Building the Kantorovich potential of three electrons on 10 sites of a diamond lattice

A finite lattice model has three electrons, at most one per site. With coordinates in units of 1/√3, the sites are A (2,1,0), B (1,0,1), C (0,1,2), D (4,1,2), E (2,3,2), F (3,0,3), G (1,2,3), H (3,4,3), J (2,1,4), K (4,3,4). The softened Coulomb pair energy 120/√(r² + 2) is rounded to w = 69, 56, 50, 44, 42, 38, 36 at squared distances r² = 1, 8/3, 11/3, 16/3, 19/3, 8, 9. The mean occupations are ρ = A 0.2, B 0.3, C 0.3, D 0.3, E 0.4, F 0.3, G 0.4, H 0.2, J 0.4, K 0.2. A plan is a mixture of configurations (lists of occupied sites) with these means, and V is the least mean repulsion of any plan. No quantum state with these occupations has less.

The pair energies are
   B  C  D  E  F  G  H  J  K
A 69 56 56 56 50 50 42 44 38
B    69 50 50 56 56 38 50 36
C       44 56 50 69 42 56 38
D          56 69 50 50 56 56
E             50 69 69 56 56
F                56 44 69 50
G                   56 69 50
H                      50 69
J                         56

Given any potential u on the sites, call a configuration's repulsion minus its sum of u its net energy. If c is the lowest of the 120 net energies, averaging gives V ≥ c + Σ u_i ρ_i. Start from the Fermi–Amaldi potential, 2/3 of Σ_{j≠i} w_ij ρ_j, rounded: u = A 97, B 96, C 99, D 97, E 100, F 101, G 104, H 96, J 100, K 93. The lowest is CFH, with c = 136 − 99 − 101 − 96 = −160, so V ≥ −160 + 296.7 = 136.7.

If every lowest configuration has at most k electrons in a set S, but ρ(S) > k, raising u on S by δ gains δ(ρ(S) − k), until a fuller configuration ties. Each step scans many sets for an S with a large gain. It lists the configurations that are lowest, then one that ties with them soonest and its present net energy.
1. S = DEFGJ has ρ = 1.8 but gets 1 from CFH. AFG has 2 there, at 156 − 97 − 101 − 104 = −146, so δ = 14. Now u = (97, 96, 99, 111, 114, 115, 118, 96, 114, 93), c = −174, V ≥ 147.9.
2. S = BJK has ρ = 0.9 but gets none from AFG, CFH. AHJ has 1 there, at 136 − 97 − 96 − 114 = −171, so δ = 3. Now u = (97, 99, 99, 111, 114, 115, 118, 96, 117, 96), c = −174, V ≥ 150.6.
3. S = BCDGK has ρ = 1.5 but gets at most 1 from AFG, AHJ, BEJ, BHJ, CFH, DEJ. AGK has 2 there, at 138 − 97 − 118 − 96 = −173, so δ = 1. Now u = (97, 100, 100, 112, 114, 115, 119, 96, 117, 97), c = −175, V ≥ 151.1.
4. S = CEG has ρ = 1.1 but gets at most 1 from AFG, AGK, BDG, BEJ, BHJ, CFH, DEJ, FGK. CEF has 2 there, at 156 − 100 − 114 − 115 = −173, so δ = 2. Now u = (97, 100, 102, 112, 116, 115, 121, 96, 117, 97), c = −177, V ≥ 151.3.
5. S = CGJ has ρ = 1.1 but gets 1 from AFG, AGK, BDG, BEJ, CEF, CFH, DEJ, EFG, FGK. CDJ has 2 there, at 156 − 102 − 112 − 117 = −175, so δ = 2. Now u = (97, 100, 104, 112, 116, 115, 123, 96, 119, 97), c = −179, V ≥ 151.5.

The lowest configurations can now be mixed into ρ, and such a plan attains the bound:
probability | configuration | repulsion | sum of u
0.2 | AGK | 50 + 38 + 50 = 138 | 317
0.2 | BEJ | 50 + 50 + 56 = 156 | 335
0.2 | CFH | 50 + 42 + 44 = 136 | 315
0.1 | BDG | 50 + 56 + 50 = 156 | 335
0.1 | CEF | 56 + 50 + 50 = 156 | 335
0.1 | DEJ | 56 + 56 + 56 = 168 | 347
0.1 | DGJ | 50 + 56 + 69 = 175 | 354
Hence V = 0.2·138 + 0.2·156 + 0.2·136 + 0.1·156 + 0.1·156 + 0.1·168 + 0.1·175 = 151.5, which is 70.86 below the mean field, Σ_{i<j} w_ij ρ_i ρ_j = 222.36. Relative to that 70.86, the gap was 21% initially, 5.1% after step 1, 0.56% after step 3 and 0.28% after step 4.

Other starting points would have given:
trial potential | u, rounded | lowest | V ≥ | gap
zero | 0, 0, 0, 0, 0, 0, 0, 0, 0, 0 | ACK | 132 | 28%
the Hartree potential Σ_{j≠i} w_ij ρ_j | 145, 144, 149, 146, 150, 151, 156, 144, 149, 140 | CFH | 136.8 | 21%
the potential of ρ less the one unit of charge nearest the site (its own first) | 97, 98, 100, 103, 108, 103, 114, 92, 108, 93 | AGK | 143.6 | 11%